A moment bootstrap for the Emery model on the CuO chain

Spin-½ holes move on an infinite one-dimensional lattice with sites A and B in each cell. A is copper, and the rest oxygen. Each cell's bonds, with the far end's cell offset in brackets, are A–B, B–A(1). Each site has two bonds.

  H = −Σ_bonds t T_ij + Σ_sites [U d_i + ε n_i],

with T_ij = Σ_σ (c†_iσ c_jσ + h.c.), n_i = n_i↑ + n_i↓ and d_i = n_i↑ n_i↓. Here t = 1; U = 6, ε = 0 on A; U = 3, ε = 1 on B. There are n = 1/2 holes per site, or 1 per cell, and e is the ground-state energy per site. Which families of operators raise the lower bound on e most?

Bounds on e are rounded outwards (lower ones down, upper ones up). Gaps and percentages come from the rounded bounds.

For any operators O_a, the matrix ⟨O_a† O_b⟩ is positive semidefinite. The expectation values (moments) of a ground state averaged over the symmetries of H obey this. So the least energy of all symmetric moments that do, and that have the given density, is a lower bound, which a sum of squares certifies. Sites are named by position, so B1 is site B of cell 1. The equations of motion
  [c↑(A1), H] = −[c↑(B0) + c↑(B1)] + 6 n↓(A1) c↑(A1),
  [c↑(B0), H] = −[c↑(A0) + c↑(A1)] + c↑(B0) + 3 n↓(B0) c↑(B0)
suggest which O to try.

Positive density matrices on single bonds, kept throughout, give e ≥ −0.78078. At that optimum the amplitudes g = ⟨c†_i↑ c_j↑⟩ around site A have Σg² = 2 × 0.243² ≈ 0.118, within Pauli's limit ⟨n↑⟩(1 − ⟨n↑⟩) = 0.311 × 0.689 ≈ 0.214. Operators are taken from windows: those of radius 0 to 6, counted in bonds, around the sites A0 B0 hold 2, 4, 6, 8, 10, 12 and 14 sites. Taking as O every c_i and c†_i in the largest window gives −0.69045. That optimum has Σg² = 2 × 0.218² ≈ 0.095. The site is empty, spin up, spin down or doubly occupied with probabilities 0.367, 0.3165, 0.3165 and 0, for which Cauchy–Schwarz allows 0.3165(√0.367 + √0)² ≈ 0.116. Adding b_iσ = (2n_i,−σ − 1)c_iσ gives −0.62269. With windows of radius 0, 1, 2, 3, 5 and 6 this bound is −0.78078, −0.66190, −0.64327, −0.62834, −0.62401 and −0.62269.

Upper bounds come from trial states. Uncorrelated sites, filled at random so as to minimize just the on-site terms, have energy 0. A Hartree–Fock state in a doubled cell (local spins up to 0.33, hardly any net spin) gives e ≤ −0.49595. Matrix-product states of bond dimension 16, 40 and 100 give e ≤ −0.53680, −0.53758 and −0.53766. A gap is the distance from a lower bound to −0.53766, relative to the energy 0.53766 gained over the uncorrelated sites.

Each round now tries every remaining family and keeps the best. One-site operators fill the window of radius 5, and the others that of radius 4, which has 9 bonds. Here a pair i, j is a bond; a triple i, j, k is any three connected sites; l is two bonds from i; ñ_i = n_i − 1; S is the spin. Adjoints and all spin components are included. The 3-site ρ is the density matrix of the sites A0 B0 A1 and B0 A1 B1. A ground state also has ⟨[H, O]⟩ = 0, which is tried for number-conserving O of low degree whose equation needs no new moments. Trials above a size limit were skipped. Each entry is the rise of the rounded lower bound, in percent of the distance 0.08503 from −0.62269 to the upper bound, and 0 stands for anything under 0.05.
family | new moments at first | round 1 | round 2 | round 3 | round 4 | round 5
{n_i, n_i², S_i, c†_i c_j} | 165 | 36.8 | 0 | 0.6 | 0 | 0
{c_i c_i, c_i c_j} | 57 | 4.8 | 0 | 0.1 | 0 | 0
ñ_i c_j | 122 | 41.1 | 3.0 | 4.2 | kept | kept
S_i c_j | 156 | 66.0 | kept | kept | kept | kept
c†_i c_j c_j | 122 | 2.7 | 3.6 | 3.1 | not tried | not tried
S_i b_j | 156 | 45.8 | 4.8 | 2.8 | not tried | not tried
c†_i c_j c_k | 544 | 33.5 | 9.4 | kept | kept | kept
ñ_i ñ_j c_k | 252 | 0 | 0 | 2.4 | not tried | not tried
c†_i c_l | 44 | 0 | 0 | 0 | 0 | 0
ñ_i c_l | 116 | 2.6 | 1.0 | 2.7 | not tried | not tried
S_i S_l | 32 | 0 | 0 | 0 | 0 | 0
3-site ρ | 94 | 48.1 | 6.0 | 3.2 | 1.0 | kept
⟨[H, O]⟩ = 0 | 0 | 2.1 | 1.6 | 0.8 | 0.2 | 0.2
Once c†_i c_j c_k is in, the gain from ñ_i ñ_j c_k grows from 0% to 2.4%. Once c†_i c_j c_k is in, the gain from ñ_i c_l grows from 1.0% to 2.7%. Most of what 3-site ρ offered in round 1 is also supplied by S_i c_j. Most of what S_i b_j offered in round 1 is also supplied by S_i c_j.

In the ladder each row adds to those above it. The last columns are some uncertified means at one optimum. Sums and limits use their unrounded values.
added | moments | largest matrix | seconds for this solve alone | lower bound | gap | d_i on A | d_i on B | n_i on B | T_ij | S_i·S_j | Σg² | its Cauchy–Schwarz limit
bonds only | 14 | 4 | <0.1 | −0.78078 | 45% | 0.000 | 0.000 | 0.379 | 0.970 | 0.000 | 0.118 | 0.118
c_i | 32 | 14 | <0.1 | −0.69045 | 28% | 0.000 | 0.000 | 0.367 | 0.874 | −0.007 | 0.095 | 0.116
b_i | 74 | 28 | <0.1 | −0.62269 | 16% | 0.002 | 0.002 | 0.384 | 0.824 | −0.062 | 0.085 | 0.136
S_i c_j | 230 | 46 | 0.1 | −0.56659 | 5.4% | 0.009 | 0.013 | 0.372 | 0.798 | −0.070 | 0.080 | 0.155
c†_i c_j c_k | 1006 | 94 | 2 | −0.55861 | 3.9% | 0.010 | 0.014 | 0.370 | 0.793 | −0.067 | 0.079 | 0.156
ñ_i c_j | 1317 | 112 | 4 | −0.55505 | 3.2% | 0.010 | 0.014 | 0.366 | 0.789 | −0.068 | 0.078 | 0.156
3-site ρ | 1363 | 112 | 4 | −0.55420 | 3.1% | 0.010 | 0.015 | 0.365 | 0.788 | −0.069 | 0.078 | 0.156
⟨[H, O]⟩ = 0 | 1363 | 112 | 4 | −0.55407 | 3.1% | 0.010 | 0.015 | 0.364 | 0.788 | −0.068 | 0.078 | 0.156

From the bound −0.55407 after round 5, leaving out b_i costs 0.02212; c_i costs 0.00726; c†_i c_j c_k costs 0.00529; S_i c_j costs 0.00397; ñ_i c_j costs 0.00150; 3-site ρ costs 0.00078; ⟨[H, O]⟩ = 0 costs 0.00013.

The gap 0.01641 of the best bound splits among the terms of H by the difference of their uncertified means:
term | coefficient per site | mean in the bound | in the best trial state | part of the gap
d_i on A | 3 | 0.0099 | 0.0102 | 0.0009
d_i on B | 1.5 | 0.0149 | 0.0162 | 0.0020
n_i on B | 0.5 | 0.3642 | 0.3579 | −0.0032
T_ij | −1 | 0.7882 | 0.7715 | 0.0167

Result: −0.55407 ≤ e ≤ −0.53766, a gap of 3.1%. The best mean-field energy found, −0.49595, is too high by 0.04171 to 0.05812.